A donor in a parabolic dot

The confinement has ω_x = 4, ω_y = 4 and ω_z = 2. In effective atomic units and without spin, H = ½p² + 8x² + 8y² + 2z² − 1/r. Enclose E, the lowest level with L_z = m = 1 and even parity under z → −z, in the 3D continuum.

Bounds, including intermediate ones, are rounded outwards (lower ones down, upper ones up). Gaps and percentages come from the printed numbers.

Expanded, H = H₀ − 1/r with H₀ = ½p² + 8ρ² + 2z², where ρ² = x² + y². Its transverse frequency is 4. Its spectrum in the sector starts at E₀ = 2·4 + 0.5·2 = 9.

Dropping the harmonic terms leaves the Coulomb level n = 2, so E ≥ −1/8. The tangent 8ρ² ≥ 3.954 − 0.48875/ρ² turns |m| = 1 into 0.15 and n into 1.15, so dropping the well in z, E ≥ 3.575. Giving 0.075p² to the attraction puts its level n = 2 at −0.125/0.15. Then H₀ − 0.075p² starts at 9·√0.85 ≥ 8.297. Together, E ≥ 7.463. From above, the trial function r e^(−λr) with nℓ = 2p has ⟨H⟩ = 0.5λ² − 0.5λ + 51/λ², and λ = 3.3 gives E ≤ 8.479.

To prove E ≥ ε, show that H − ε has no negative eigenvalue. For a share t of the kinetic energy, write H − ε = [t(p² + λ²)/2 − 1/r] + W. The bracket is diagonal in the Sturmians, which are Coulomb functions with the common exponent λ and ⟨1/r⟩ = 1. Its entries are tλn − 1, with n = radial nodes + ℓ + 1, so only the first few are negative. If W ≥ 0, then W ≥ WP(PWP)⁻¹PW for any projector P (Aronszajn), and with P on a few Sturmians that leaves a finite matrix. For one function φ, with w = ⟨s, Wφ⟩ on each Sturmian s, the determinant changes sign, so that one negative eigenvalue is lifted, if ⟨φ, Wφ⟩ + Σw²/(tλn − 1) < 0. Sturmians left out of a table have w = 0.

Take t = 0.115, λ = 4 and ε = 7.546. Then H₀ − 0.0575p² starts at 9·√0.885 ≥ 8.4666. That is at least ε + tλ²/2 = 8.466, so W ≥ 0. For the single Sturmian φ with nℓ = 2p,
  Wφ = [7.08/r − 15.546 + 8ρ² + 2z²]φ.
The table has each operator's element between s and φ at λ = 1. By scaling, w is their sum with the weights −15.546/4 = −3.8865, 8/4³ = 0.125 and 2/4³ = 0.03125, plus 7.08 for s = φ.
s (nℓ) | overlap | ρ² | z² | w | tλn − 1 | w²/(tλn − 1)
2p | 2 | 12 | 3 | 0.9008 | −0.08 | −10.14
3p | −1 | −18 | −9/2 | 1.496 | 0.38 | 5.890
4p | 0 | 18√10/5 | 9√10/10 | 1.512 | 0.84 | 2.722
4f | 0 | −8√15/5 | 8√15/5 | −0.5809 | 0.84 | 0.4017
5p | 0 | −6√5/5 | −3√5/10 | −0.3564 | 1.3 | 0.09771
5f | 0 | 2√30/5 | −2√30/5 | 0.2054 | 1.3 | 0.03245
The last column and ⟨φ, Wφ⟩ = 0.9008 add up to −0.095 < 0. That lifts the bracket's only negative entry, so E ≥ 7.546.

Now P takes all Sturmians with n ≤ N. The upper bound is Rayleigh–Ritz's in the same shells, with its own λ, and both are checked in interval arithmetic.
N | functions | λ | t | lower | upper | gap/binding | seconds, given λ
2 | 1 | 4 | 0.115 | 7.546 | 8.54 | 0.69 | 0.01
3 | 2 | 5.5 | 0.0733 | 7.553 | 7.93 | 0.26 | 0.01
4 | 4 | 4 | 0.1136 | 7.563 | 7.68 | 0.082 | 0.01
6 | 9 | 5 | 0.08374 | 7.5681 | 7.580 | 0.0083 | 0.01
8 | 16 | 5 | 0.08369 | 7.56904 | 7.56983 | 5.5e-4 | 0.02
11 | 30 | 8 | 0.03915 | 7.569100 | 7.569183 | 5.8e-5 | 0.02
15 | 56 | 8 | 0.03915 | 7.56916997 | 7.56917083 | 6.0e-7 | 0.03
The binding energy obeys 1.43082917 ≤ E₀ − E ≤ 1.43083003, and relative gaps use its lower end. The earlier lower bounds fall short of the best upper one by 538% (free atom), 279% (tangent), 7.4% (shared kinetic energy) and 1.6% (one-function projection).

Keeping only the lowest angular momenta, at N = 11 and the same λ, with t searched afresh:
max ℓ | its weight in ψ at N = 15 (uncertified) | lower | upper
1 | 0.96825 | 7.560 | 7.74
3 | 0.03070 | 7.5689 | 7.580
5 | 0.00101 | 7.569074 | 7.56973
7 | 3.3e-5 | 7.569097 | 7.569204

The best Ritz function's moments (uncertified), with the first trial's in brackets, are ⟨1/r⟩ ≈ 1.48 (1.65), ⟨ρ²⟩ ≈ 0.467 (0.551) and ⟨z²⟩ ≈ 0.208 (0.138).

Varying a factor on the confining frequencies:
factor | E₀ | binding at least | at most
0.3 | 2.7 | 0.8042 | 0.8043
0.7 | 6.3 | 1.2043 | 1.2045
1 | 9 | 1.4308 | 1.4309
1.4 | 12.6 | 1.6848 | 1.6850

The sector's lowest level of H + gρ² is concave in g, and its slope is the mean ⟨ρ²⟩. So the chords between lower bounds at ±g and E ≤ 7.56917083 enclose that mean.
g | lower at g | lower at −g | mean ≥ | ≤
2 | 8.45368302 | 6.57157335 | 0.442 | 0.499
0.2 | 7.66203536 | 7.47519480 | 0.4643 | 0.4699
0.02 | 7.57850578 | 7.55982305 | 0.46674 | 0.46739